Certifying the spin gap of the complete graph on 5 sites in the Hubbard model

The five sites have one orbital each, and the 10 bonds are 1–2–3–4–5, 1–3, 1–4, 1–5, 2–4, 2–5 and 3–5. The Hamiltonian is H = −t Σ hᵢⱼ + U Σ nᵢ↑nᵢ↓, where hᵢⱼ = Σσ (c†ᵢσ cⱼσ + h.c.) hops along a bond. Here t = 1 and U = 3, so energies are in units of t.

For five electrons in this finite lattice model, E(S) is the lowest energy with total spin S. Which spin lies lowest, and by how much?

Bounds are rounded outwards (lower ones down, upper ones up, after a tiny safety margin that can shift even round values). Gaps and percentages come from the rounded numbers.

The one-electron levels are −4 and 1 (four times), so five free electrons leave an open shell, with three in the four orbitals at 1. The odd ring on sites 1, 2 and 4 puts the graph outside Lieb's theorem.

S | multiplets | free electrons | E(S) ≤ (numerical eigenvector)
1/2 | 75 | −5.00 | −3.176
3/2 | 24 | −5.00 | −2.934
5/2 | 1 | 0.00 | 0.001

The trial states suggest Δ = E(3/2) − E(1/2) ≈ 0.242, but a positive lower bound on Δ needs a lower bound on E(3/2) above −3.176. We minimize ⟨H⟩ over moments for which ⟨A†B⟩ is a positive semidefinite matrix, and verify the dual solution in interval arithmetic. The sector enters as ⟨A†Z⟩ = 0 for Z = Σnᵢ − 5 and the total Sᶻ − S and S⁺, which annihilate a multiplet's top state. Operators that lead to an impossible sector are set to annihilate the state. Moments are averaged over the 120 permutations of the sites that preserve H. Rung 0 draws A and B from 1, cᵢσ, nᵢ, nᵢ↑nᵢ↓, cᵢ↑cᵢ↓ and the spins Sᵢ, and each later rung adds a family, all together with adjoints, spin-rotated images and i ↔ j.

rung | added | moments | seconds | E(1/2) ≥ | E(3/2) ≥ | Δ ≥ | Δ ≤
0 | – | 13 and 13 | 0.07 | −5.001 | −5.001 | −1.825 | 2.067
1 | nᵢ↓cᵢ↑ on the 5 sites | 17 and 17 | 0.07 | −3.964 | −3.001 | 0.175 | 1.030
2 | Sᶻᵢcⱼ↑ + S⁻ᵢcⱼ↓ on the 10 bonds | 28 and 28 | 0.1 | −3.227 | −2.955 | 0.221 | 0.293
3 | nᵢcⱼ↑ on the 10 bonds | 38 and 38 | 0.2 | −3.221 | −2.935 | 0.241 | 0.287
4 | c†c and cc on all 10 pairs (the D, Q and G conditions) | 41 and 41 | 0.2 | −3.186 | −2.935 | 0.241 | 0.252
5 | c†ⱼ↓cᵢ↑cᵢ↓ on the 10 bonds | 49 and 49 | 0.3 | −3.181 | −2.935 | 0.241 | 0.247
6 | the spin-½ parts of c†cc, one factor per site, on the 10 connected triples | 54 and 54 | 1.1 | −3.179 | −2.935 | 0.241 | 0.245

Rung 1 is the first to prove Δ > 0, and the last bracket is 1.7% as wide as the expected gap. For the other spins, a certified diagonalization gives E(5/2) ≥ −0.001. So the ground state is a doublet, and these bounds put every other spin at least 0.241 higher. Here the sectors are small enough for verified Cholesky factorizations of H − E. With the numerical eigenvectors they give −3.1766 ≤ E(1/2) ≤ −3.1765 and −2.9349 ≤ E(3/2) ≤ −2.9348, so 0.2416 ≤ Δ ≤ 0.2418. The differences of each rung's two lower bounds, 0.963, 0.272, 0.286, 0.251, 0.246 and 0.244 from rung 1 on, are only estimates. At rung 6, a rotation-invariant mixture with only ⟨S²⟩ ≥ 15/4 has 28 moments and gives E(3/2) ≥ −2.945, a loss of 0.010. Keeping Sᶻ = 3/2 but dropping the condition on S⁺ gives −2.935, with no loss at these digits.

Some uncertified moments at rung 6, beside the symmetry-averaged trial states', are:

moment | S = 1/2, optimum | S = 1/2, trial | S = 3/2, optimum | S = 3/2, trial
⟨Sᶻ₁⟩ | 0.100 | 0.100 | 0.300 | 0.300
⟨h₁₂⟩ | 0.452 | 0.452 | 0.459 | 0.459
electrons per orbital at −4.000 | 1.903 | 1.903 | 1.918 | 1.918
electrons per orbital at 1.000 | 0.774 | 0.774 | 0.771 | 0.771

For other values of U the first rungs give these lower bounds on Δ.

U | E(1/2) ≤ | E(3/2) ≤ | difference | rung 1 | rung 2 | rung 3 | rung 4 | rung 5 | rung 6
−8 | −19.547 | −12.300 | 7.247 | 7.194 | 7.201 | 7.242 | 7.246 | 7.246 | 7.246
−2 | −8.359 | −6.691 | 1.668 | 1.657 | 1.661 | 1.667 | 1.667 | 1.667 | 1.667
1 | −4.271 | −4.231 | 0.040 | 0.034 | 0.037 | 0.039 | 0.039 | 0.039 | 0.039
2 | −3.670 | −3.536 | 0.134 | 0.108 | 0.124 | 0.133 | 0.133 | 0.133 | 0.133
4 | −2.772 | −2.435 | 0.337 | 0.210 | 0.305 | 0.336 | 0.336 | 0.336 | 0.336
8 | −1.756 | −1.300 | 0.456 | 0.054 | 0.413 | 0.455 | 0.455 | 0.455 | 0.455
16 | −0.963 | −0.635 | 0.328 | −0.094 | 0.305 | 0.327 | 0.327 | 0.327 | 0.327